Glauber dynamics of the Ising model with mixed couplings in a field on the breathing pyrochlore lattice

Every site of the breathing pyrochlore lattice (each site has 3 up-tetrahedron bonds and 3 down-tetrahedron bonds) has a spin + or −. A configuration's weight has a factor 5/4 per up-tetrahedron bond with equal spins, 1/2 per down-tetrahedron bond with equal spins and 2 per +. At rate 1 each site is redrawn given the rest. Bound the generator's least nonzero decay rate Δ, for all large periodic systems whose sides are multiples of 6 cells.

All bounds and ranges are rounded outwards (lower limits down, upper ones up). The percentage width comes from the printed bounds.

Dobrushin's bound. A one-site difference between two coupled copies heals at rate 1. It spreads to a neighbour no faster than its influence, the total variation by which it changes that neighbour's law. So Δ ≥ 1 − Σ influence. Throughout, outside neighbours are treated as independent, even if shared or adjacent, which only adds cases. A site's law, as one neighbour (the partner) changes, with one row for each value of its odds:
other neighbours | odds +:− without the partner | P(+) if the partner is +, − | influence (decimals rounded up)
up-tetrahedron bond (largest only):
up-tetrahedron ++, down-tetrahedron +++ | 25:64 | 125/381, 5/21 | 80/889
up-tetrahedron ++, down-tetrahedron ++− | 25:16 | 125/189, 5/9 | 20/189
up-tetrahedron ++, down-tetrahedron +−− | 25:4 | 125/141, 5/6 | 5/94
up-tetrahedron +−, down-tetrahedron +++ | 1:4 | 5/21, 1/6 | 1/14
up-tetrahedron +−, down-tetrahedron ++− | 1:1 | 5/9, 4/9 | 1/9
up-tetrahedron +−, down-tetrahedron +−− | 4:1 | 5/6, 16/21 | 1/14
up-tetrahedron −−, down-tetrahedron ++− | 16:25 | 4/9, 64/189 | 20/189
up-tetrahedron −−, down-tetrahedron +−− | 64:25 | 16/21, 256/381 | 80/889
down-tetrahedron bond (largest only):
up-tetrahedron +++, down-tetrahedron ++ | 125:128 | 125/381, 125/189 | 0.3333
up-tetrahedron +++, down-tetrahedron +− | 125:32 | 125/189, 125/141 | 2000/8883
up-tetrahedron ++−, down-tetrahedron ++ | 5:8 | 5/21, 5/9 | 20/63
up-tetrahedron ++−, down-tetrahedron +− | 5:2 | 5/9, 5/6 | 5/18
up-tetrahedron +−−, down-tetrahedron ++ | 2:5 | 1/6, 4/9 | 5/18
up-tetrahedron +−−, down-tetrahedron +− | 8:5 | 4/9, 16/21 | 20/63
up-tetrahedron −−−, down-tetrahedron ++ | 32:125 | 16/141, 64/189 | 2000/8883
up-tetrahedron −−−, down-tetrahedron +− | 128:125 | 64/189, 256/381 | 0.3333
With the largest influences rounded up, 1 − (3·1/9 + 3·0.3333) is about −0.33, so it fails.

Pairs. Minus the generator is a sum H of projectors hₓ = 1 − (conditional average over site x), which commute unless adjacent, so H² ≥ H + Σ{h,h′} over bonds. Also {h,h′} ≥ −c(h + h′), with c the two sites' maximal correlation given the rest. The largest distinct values:
bond | their odds without each other | joint weights | c²
up-tetrahedron | 1:1, 1:1 | [[5,4], [4,5]] | 9²/(9·9·9·9) = 1/81
down-tetrahedron | 125:128, 125:128 | [[15625,32000], [32000,16384]] | 0.11108
So the largest c on each bond equals the largest influence, and this gains nothing on Dobrushin.

Clusters. A semidefinite program shares the products in H² among the bonds and the connected sets of k sites, so that each set's Σb{h,h′} + Σah is ≥ 0 for every boundary. Then Δ ≥ 1 − Σa, summed over the sets that contain a site.
k | shapes | boundary cases | Δ ≥ (each a constant) | Δ ≥ (each a depends on the neighbours) | unknowns in the latter | seconds
2 | 2 | 156 | fails (≈ −0.33) | fails (≈ −0.14) | 48 | 0.08
3 | 3 | 1692 | 0.191 | 0.266 | 185 | 3
Without the positive products of non-neighbours, k = 3 gives 0.266.

Upper bound. Δ ≤ ⟨H²⟩/⟨H⟩ for any test function. Take Σεₓuₓ, with u = 1, −1 on +, − and ε having phases in multiples of π/3 whose differences have mean cosine 1 on up-tetrahedron bonds and −1/3 on down-tetrahedron bonds (averaging over the pattern's symmetric images gives every such bond that mean). With dₓ = hₓuₓ, the ratio is 1 + 2Σ_bonds Re(ε*ε′)⟨dd′⟩/Σ_sites |ε|²⟨d²⟩. Each average lies between its extremes over all boundary conditions of a surrounding patch:
patch | ⟨d²⟩ | ⟨dd′⟩ up-tetrahedron | ⟨dd′⟩ down-tetrahedron | Δ ≤
10 sites (0.03 s) | 0.613 to 0.829 | −0.0774 to −0.0447 | 0.142 to 0.24 | 0.667
14 sites (0.05 s) | 0.642 to 0.824 | −0.0765 to −0.0489 | 0.147 to 0.238 | 0.644
20 sites (0.5 s) | 0.683 to 0.813 | −0.0747 to −0.054 | 0.157 to 0.234 | 0.608
Per cell, the last is 1 + (−12·0.054 − 4·0.157)/(4·0.813). So 0.266 ≤ Δ ≤ 0.608, a width of 56% of the upper bound.